Can H₈⁷⁺ as a tetrahedron with a larger concentric tetrahedron hold together at any size?

Nuclei 1–4 (charge 1) are 0.8a from the origin along (1,1,1), (1,−1,−1), (−1,1,−1) and (−1,−1,1); nuclei 5–8 (charge 1) are 1.6a from the origin along (1,1,1), (1,−1,−1), (−1,1,−1) and (−1,−1,1). They are held fixed. An electron in ℝ³, at distances r₁, …, r₈ from them, has H = −½Δ − 1/r₁ − … − 1/r₈ in atomic units. Does its ground energy E(a), plus the nuclear repulsion, ever fall below hydrogen's −0.5? If the charges are multiplied by t, below which t* does some size fall under the scaled atom's −0.5t²?

Bounds are rounded outwards (lower ones down, upper ones up), with coefficients of −1/a² rounded up and sizes after "up to" rounded down. The gap comes from the printed bounds.

The point group Td makes the sites within {1–4} and {5–8} equivalent. The repulsion is u/a with u = 4/0.8 + 6/1.31 + 12/2.01 + 6/2.61, which with exact distances is between 17.8 and 17.9. So H₈⁷⁺ can be bound only where B = a(−0.5 − E) exceeds u.

Large a. For any vector field F, ‖∇ψ + Fψ‖² ≥ 0 shows that E is above the least value of W = potential + ½div F − ½F². Take F radial, of size Z(1 − r²/(0.4a)²), within 0.4a of each nucleus Z, and zero elsewhere. There the other charges Z′, at distances xa, attract by at most Φ/a + Gr/a², with Φ = Σ Z′/x and G = Σ Z′/(x(x − 0.4)). So W ≥ −Z²/2 − Φ/a − Gr/a² + (Z²r²/2 − 2Zr)/(0.4a)². Minimizing over r leaves −Z²/2 − Φ/a − (2 + 0.16G/Z)²/(0.32a²). Outside, W is harmonic, and it jumps up on leaving a sphere, so it is no lower. With exact distances and Φ and G rounded up, E is above the least of these:
site 1: Φ = 1/0.8 + 3/1.31 + 3/2.01 ≈ 5.04 and G = 1/(0.8×0.4) + 3/(1.31×0.906) + 3/(2.01×1.61) ≈ 6.59, giving −0.5 − 5.04/a − 29.2/a²;
site 5: Φ = 1/0.8 + 3/2.01 + 3/2.61 ≈ 3.89 and G = 1/(0.8×0.4) + 3/(2.01×1.61) + 3/(2.61×2.21) ≈ 4.57, giving −0.5 − 3.89/a − 23.4/a².

Small a. E rises with a (Lieb–Simon) from the united atom's −32, so B ≤ u up to a = 17.8/31.5 ≥ 0.56. Birman–Schwinger floors carry that on. They keep 2 shells of Sturmians a site, and overstate the attraction by giving all later shells the next one's strength, 1/3:
E(0.56) ≥ −9.14 covers a ≤ 17.8/8.64, so up to 2.
E(2) ≥ −5.65 covers a ≤ 17.8/5.15, so up to 3.4.
From 3.4 on, the large-a formula gives B ≤ 13.7 ≤ 17.8. So no size of this H₈⁷⁺ is bound. With 1 shell the steps only get to 1.8. It takes 2 steps with 2 shells (20 ms) and 2 steps with 3 shells (20 ms).

Charges times t, at size a/t, have t² times the energy and t³ times the repulsion, so t* = sup B/u. (Below it the cluster beats one atom and bare nuclei, though it may still break up in other ways.) The floors below use 19 shells. Between rows E rises, and a²E lies above its chord, being a minimum of functions linear in a. That gives a ceiling on B throughout the stretch from the row before. The last column, from Gaussians, is uncertified.
a | E ≥ | B ≤ | B ≤, throughout | B ≈
0.6 | −8.325 | 4.70 | 5.00 | 4.69
1.2 | −4.896 | 5.28 | 5.28 | 5.27
1.8 | −3.516 | 5.43 | 5.43 | 5.43
2.4 | −2.766 | 5.44 | 5.46 | 5.43
3 | −2.297 | 5.40 | 5.44 | 5.38
3.6 | −1.979 | 5.33 | 5.40 | 5.31
4.8 | −1.585 | 5.21 | 5.33 | 5.17
6 | −1.363 | 5.18 | 5.23 | 5.09
7.2 | −1.226 | 5.23 | 5.24 | 5.05
9.6 | −1.072 | 5.50 | 5.51 | 5.04
12 | −0.9964 | 5.96 | 5.96 | 5.04
14.4 | −0.9582 | 6.60 | 6.60 | 5.04
18 | −0.8702 (large-a formula) | 6.67 | 6.74 | 5.04
Beyond 18, the large-a formula gives B ≤ 6.67. At a = 2.4 a Sturmian trial function has E ≤ −2.762, so B reaches 5.42. The ceiling 6.74 comes from 14.4 ≤ a ≤ 18, where B is really about 5.04, so most of the slack there is in the floors. So 5.42/17.9 ≤ t* ≤ 6.74/17.8, or t* is in [0.302, 0.379], a gap of 25% of the lower end.